Certifying the spin gap of a C₁₂H₁₀ dication with one square and one heptagon in the Hubbard model

The neutral parent is C₁₂H₁₀, with the SMILES C=CC=C1C=CC2=C(C=C1)C=C2. Its 12 carbons, numbered in that order, have one π orbital each, and the 13 bonds are 1–2–…–10, 11–12, 4–10, 7–12 and 8–11. The Hamiltonian is H = −t Σ hᵢⱼ + U Σ nᵢ↑nᵢ↓, where hᵢⱼ = Σσ (c†ᵢσ cⱼσ + h.c.) hops along a bond. Here t = 1 and U = 3, so energies are in units of t.

For 10 π electrons in this finite lattice model, E(S) is the lowest energy with total spin S. Which spin lies lowest, and by how much?

Bounds are rounded outwards (lower ones down, upper ones up). Gaps and ratios come from the rounded numbers.

The Hückel levels are −2.366, −1.927, −1.303, −1.296, −0.576, 0 (twice), 0.723, 1, 1.381, 2.061 and 2.303, so 10 free electrons close a shell below a gap of 0.576. The table has the first four of the six possible spins.

S | multiplets | free electrons | E(S) ≤ (Lanczos vector)
0 | 169,884 | −14.94 | −10.256
1 | 283,140 | −14.36 | −9.917
2 | 141,570 | −13.06 | −9.162
3 | 30,030 | −11.04 | −7.942

The trial states suggest Δ = E(1) − E(0) ≈ 0.339, but a positive lower bound on Δ needs a lower bound on E(1) above −10.256. We minimize ⟨H⟩ over moments for which ⟨A†B⟩ is a positive semidefinite matrix, and verify the dual solution in interval arithmetic. The sector enters as ⟨A†Z⟩ = 0 for Z = Σnᵢ − 10 and the total Sᶻ − S and S⁺, which annihilate a multiplet's top state. Moments are averaged over the symmetry (5↔10, 6↔9, 7↔8, 11↔12). Rung 0 draws A and B from 1, cᵢσ, nᵢ, nᵢ↑nᵢ↓, cᵢ↑cᵢ↓ and the spins Sᵢ, and each later rung adds a family, all together with adjoints, spin-rotated images and i ↔ j.

rung | added | moments | seconds | E(0) ≥ | E(1) ≥ | Δ ≥ | Δ ≤
0 | – | 278 and 506 | 0.6 | −14.936 | −14.360 | −4.104 | 5.019
1 | nᵢ↓cᵢ↑ on the 12 atoms | 388 and 726 | 0.9 | −11.340 | −11.068 | −0.812 | 1.423
2 | Sᶻᵢcⱼ↑ + S⁻ᵢcⱼ↓ on the 13 bonds | 817 and 1612 | 4.8 | −10.747 | −10.468 | −0.212 | 0.830
3 | Sᶻᵢcₖ↑ + S⁻ᵢcₖ↓ on the 15 pairs i, k two bonds apart | 1630 and 3387 | 30 | −10.569 | −10.341 | −0.085 | 0.652

No rung proves Δ > 0: the last leaves 0.424 between the bounds on E(1), which is 1.3 times the expected gap. The differences of each rung's two lower bounds, 0.272, 0.279 and 0.228 from rung 1 on, are only estimates. At rung 2, a rotation-invariant mixture with only ⟨S²⟩ ≥ 2 has 817 moments and gives E(1) ≥ −10.747, a loss of 0.279. Keeping Sᶻ = 1 but dropping the condition on S⁺ gives −10.468, with no loss at these digits.

Some uncertified moments at rung 3, beside the symmetry-averaged trial states', are:

moment | S = 0, optimum | S = 0, trial | S = 1, optimum | S = 1, trial
⟨Sᶻ₁⟩ | 0.000 | 0.000 | 0.170 | 0.289
⟨Sᶻ₂⟩ | 0.000 | 0.000 | 0.001 | −0.053
⟨Sᶻ₃⟩ | 0.000 | 0.000 | 0.099 | 0.203
⟨Sᶻ₄⟩ | 0.000 | 0.000 | 0.045 | 0.057
⟨Sᶻ₅⟩ | 0.000 | 0.000 | 0.064 | 0.017
⟨Sᶻ₆⟩ | 0.000 | 0.000 | 0.059 | 0.048
⟨Sᶻ₇⟩ | 0.000 | 0.000 | 0.070 | 0.066
⟨Sᶻ₁₁⟩ | 0.000 | 0.000 | 0.149 | 0.121
⟨h₁₂⟩ | 1.314 | 1.372 | 1.214 | 1.149
⟨h₂₃⟩ | 1.070 | 1.014 | 1.109 | 1.141
⟨h₃₄⟩ | 1.027 | 1.055 | 0.952 | 0.841
⟨h₄₅⟩ | 0.957 | 0.959 | 0.954 | 0.982
⟨h₅₆⟩ | 1.172 | 1.201 | 1.133 | 1.186
⟨h₆₇⟩ | 1.115 | 1.140 | 1.058 | 1.049
⟨h₇₈⟩ | 0.826 | 0.885 | 0.717 | 0.888
⟨h₇,₁₂⟩ | 0.728 | 0.621 | 0.847 | 0.668
electrons per orbital at −1.296 | 1.826 | 1.851 | 1.790 | 1.838
electrons per orbital at −0.576 | 1.607 | 1.754 | 1.143 | 0.983
electrons per orbital at 0.000 | 0.284 | 0.130 | 0.565 | 0.537
electrons per orbital at 0.723 | 0.096 | 0.110 | 0.094 | 0.096

For other values of U the first rungs give these lower bounds on Δ.

U | E(0) ≤ | E(1) ≤ | difference | rung 1 | rung 2
1 | −13.014 | −12.551 | 0.463 | 0.184 | 0.318
2 | −11.471 | −11.080 | 0.391 | −0.335 | 0.032
4 | −9.310 | −9.012 | 0.298 | −1.209 | −0.409
8 | −7.174 | −6.986 | 0.188 | −2.108 | −0.832
16 | −5.737 | −5.654 | 0.083 | −2.631 | −1.075